Charge transfer with three strictly correlated electrons on 7 sites of a triangular lattice

A finite lattice model has three electrons, at most one per site. Along two unit vectors at 60°, the sites are A (1,0), B (0,1), C (3,0), D (5,0), E (4,1), F (3,2), G (4,2):

   A   C   D
  B       E
         F G

The screened pair energy 120 exp(−r/5)/r is rounded to w = 98, 49, 40, 27, 17, 16, 13, 12, 10 at squared distances r² = 1, 3, 4, 7, 12, 13, 16, 19, 21. For 0 ≤ x ≤ 0.8 the mean occupations are ρ = A 0.8 − x, B 0.4, C x, D 0.8 − x, E 0.2 + x, F x, G 0.8 − x. A plan is a mixture of configurations (lists of occupied sites) with these means, and V(x) is the least mean repulsion of any plan.

The pair energies are
   B  C  D  E  F  G
A 98 40 13 16 17 12
B    27 10 13 16 10
C       40 49 40 27
D          98 40 49
E             98 98
F                98

Lower bounds. For a potential u on the sites, let c be the least of repulsion minus summed u over the 35 configurations. Averaging over a plan gives V(x) ≥ c + Σ u_i ρ_i(x), a line of slope u_C + u_E + u_F − u_A − u_D − u_G. Each u below is optimal at the stated x, and a configuration that attains c is in brackets.
1. At x = 0, u = (38, 33, 0, 5, 57, 28, 32) has c = 127 − 128 = −1 (ABE) and Σuρ = 84.6 + 10x, so V ≥ 83.6 + 10x.
2. At x = 0.8, u = (4, 0, 60, 43, 110, 98, 85) has c = 131 − 212 = −81 (AEF) and Σuρ = 127.6 + 136x, so V ≥ 46.6 + 136x.
3. Lines 1 and 2 cross at x ≈ 0.29, where u = (5, 0, 47, 52, 104, 75, 79) has c = 70 − 132 = −62 (ADF) and Σuρ = 129.6 + 90x, so V ≥ 67.6 + 90x.
4. Lines 2 and 3 cross at x ≈ 0.46, where u = (4, 0, 53, 53, 114, 91, 85) has c = 70 − 148 = −78 (ADF) and Σuρ = 136.4 + 116x, so V ≥ 58.4 + 116x.
5. Lines 3 and 4 cross at x ≈ 0.35, where u = (5, 0, 53, 52, 110, 87, 85) has c = 70 − 144 = −74 (ADF) and Σuρ = 135.6 + 108x, so V ≥ 61.6 + 108x.
6. Lines 2 and 4 cross at x = 0.59, where u = (4, 0, 54, 49, 110, 92, 85) has c = 70 − 145 = −75 (ADF) and Σuρ = 132.4 + 118x, so V ≥ 57.4 + 118x.

Upper bounds. At both ends, and wherever the highest line changes, a plan attains it:
x = 0: 0.6 ADG + 0.2 ABE + 0.2 BDG costs 0.6·74 + 0.2·127 + 0.2·69 = 83.6.
Lines 1 and 3, x = 16/80 = 0.2: 0.2 ADF + 0.2 ADG + 0.2 AEG + 0.2 BCE + 0.2 BDG costs 0.2·70 + 0.2·74 + 0.2·126 + 0.2·89 + 0.2·69 = 85.6.
Lines 3 and 5, x = 6/18 = 1/3: 1/3 ADF + 0.2 BCE + 0.2 BEG + 2/15 AEG + 2/15 CDG costs (1/3)·70 + 0.2·89 + 0.2·121 + (2/15)·126 + (2/15)·116 = 97.6.
Lines 5 and 4, x = 3.2/8 = 0.4: 0.4 ADF + 0.2 BCE + 0.2 BEG + 0.2 CEG costs 0.4·70 + 0.2·89 + 0.2·121 + 0.2·174 = 104.8.
Lines 4 and 6, x = 1/2 = 0.5: 0.3 ADF + 0.3 CEG + 0.2 BCE + 0.2 BEF costs 0.3·70 + 0.3·174 + 0.2·89 + 0.2·127 = 116.4.
Lines 6 and 2, x = 10.8/18 = 0.6: 0.2 AEF + 0.2 BCE + 0.2 BEF + 0.2 CDF + 0.2 CEG costs 0.2·131 + 0.2·89 + 0.2·127 + 0.2·120 + 0.2·174 = 128.2.
x = 0.8: 0.6 CEF + 0.2 BCE + 0.2 BEF costs 0.6·187 + 0.2·89 + 0.2·127 = 155.4.
Mixing neighbouring plans attains it in between, so V is exact throughout. Its greatest sag below its end-to-end chord is 15.95, and relative to that the largest gap was 47% with 2 lines, 17% with 3, 2.3% with 4 and 1.1% with 5.

At a kink two potentials are optimal, so their difference stops a combination of counts n from fluctuating:
x | slope | in every optimal plan
0.2 | 10 → 90 | n(AB) = 1
1/3 | 90 → 108 | 2n(F) + n(CEG) = 2
0.4 | 108 → 116 | 4n(EF) + n(D) − n(A) = 4, and also n(EF) = 1
0.5 | 116 → 118 | n(CF) − 4n(DE) = −3
0.6 | 118 → 136 | n(CF) − n(D) = 1
For any bias b between 10 and 90, V(x) − bx is least at x = 0.2.